An exciton in a square quantum well

An electron and a hole with m_h/m_e = 3 lie between hard walls at z = 0 and 0.75. With p their relative momentum in the plane and r their distance, H = ½p² − 0.375∂²/∂z_e² − 0.125∂²/∂z_h² − 1/r, in effective atomic units. In the continuum, enclose E, the lowest level with L_z = 0 that is even about the midplane, measured from (8/9)π².

Bounds are rounded outwards (lower ones down, upper ones up), with the costs Δ rounded down, and θ and the lowest K up. Percentages come from the printed bounds, and the one after “at most” is rounded up.

With ρ the distance in the plane, 1/r ≤ 1/ρ gives the two-dimensional level n = 1/2, E ≥ −2.

Subband n is sin(nπz/0.75). The next six pairs of electron and hole subbands of even parity, (1, 3), (2, 2), (1, 5), (2, 4), (3, 1) and (3, 3), cost 2, 3, 6, 6, 6 and 8 times (8/9)π² more than the lowest, or at least Δ = 17.5, 26.3, 52.6, 52.6, 52.6 and 70.1. Hydrogen's ground state gives ⟨1/r⟩ ≤ √(2⟨K⟩) for the whole kinetic energy K. The ratio of that bound to K's excess over the threshold falls as K grows. So in the higher subbands it is greatest at their lowest K, about 26.4, where it's √52.8/17.5 ≤ θ = 0.42. So 0.58Δ is left after the attraction. Let V(ρ) be the elements of 1/r from the lowest subband, with V₁ the diagonal one. Keeping that subband alone, the planar well of depth V₁ bounds E from above. Completing a square with each higher subband's remaining cost gives the deeper well W = V₁ + ΣV²/(0.58Δ), which bounds it from below. The table shows three of the V. Its W sums five, unrounded, and charges the rest of the variance to the sixth Δ.
ρ | 1/ρ | V₁ | V to (1, 3) | V to (2, 2) | V to (1, 5) | variance of 1/r | W | 0.75/ρ + 0.44
0.03 | 33.3 | 10.7 | −2.2 | 4.3 | −0.046 | 73 | 13.6 | 25.4
0.05 | 20.0 | 8.72 | −1.6 | 3.0 | −0.044 | 28 | 10.0 | 15.4
0.08 | 12.5 | 6.98 | −1.1 | 2.0 | −0.042 | 10 | 7.50 | 9.82
0.1 | 10.0 | 6.19 | −0.87 | 1.6 | −0.039 | 5.9 | 6.50 | 7.94
0.2 | 5.00 | 3.97 | −0.35 | 0.64 | −0.027 | 0.75 | 4.02 | 4.19
0.3 | 3.33 | 2.92 | −0.17 | 0.31 | −0.018 | 0.16 | 2.93 | 2.94
0.5 | 2.00 | 1.88 | −0.057 | 0.10 | −0.0078 | 0.017 | 1.88 | 1.94
0.7 | 1.43 | 1.38 | −0.025 | 0.043 | −0.0038 | 0.0031 | 1.38 | 1.51
1 | 1.00 | 0.983 | −0.0095 | 0.016 | −0.0016 | 4.5e-4 | 0.983 | 1.19
2 | 0.500 | 0.498 | −0.0013 | 0.0022 | −2.3e-4 | 8.4e-6 | 0.498 | 0.815
The last column is proved to exceed W, so E ≥ −0.44 − 0.75²/(2·0.5²) ≥ −1.57. The mean squared separation along z is 0.5625·(1/6 − 1/π²) ≈ 0.0368, so far out V₁ ≈ 1/ρ − 0.0184/ρ³.

Fine staircases put V₁'s level between −1.1676 and −1.1626, so E ≤ −1.1626. All the V² add up to the variance of 1/r in the lowest subband, so W's sum can stop after a few terms, with the remainder charged to the next Δ:
terms | next Δ | lower | gap/binding | seconds
0 | 17.5 | −1.2917 | 11% | 0.6
1 | 26.3 | −1.2496 | 7.5% | 0.7
2 | 52.6 | −1.2221 | 5.1% | 0.7
3 | 52.6 | −1.2221 | 5.1% | 0.6
5 | 70.1 | −1.2165 | 4.6% | 0.7
So one subband misses at most 4.7% of the binding energy, which is taken at the upper bound. The staircases' own error is 9.3% of the last gap.

The one-subband state has ⟨ρ⟩ ≈ 0.749 and ⟨V₁⟩ ≈ 1.95, and ⟨V²⟩/Δ is 0.083/17.5 ≈ 0.0047 for (1, 3), 0.29/26.3 ≈ 0.011 for (2, 2), 1.9e-4/52.6 ≈ 3.6e-6 for (1, 5), 0.030/52.6 ≈ 5.7e-4 for (2, 4) and 0.083/52.6 ≈ 0.0016 for (3, 1) (uncertified).

Scaling the width, with each E measured from its own subband:
width | θ | lower | upper | gap/binding
0.225 | 0.13 | −1.57965 | −1.57155 | 0.52%
0.45 | 0.25 | −1.3722 | −1.3504 | 1.6%
0.6 | 0.34 | −1.2819 | −1.2463 | 2.9%
0.75 | 0.42 | −1.2165 | −1.1626 | 4.6%
0.9 | 0.5 | −1.1733 | −1.0930 | 7.3%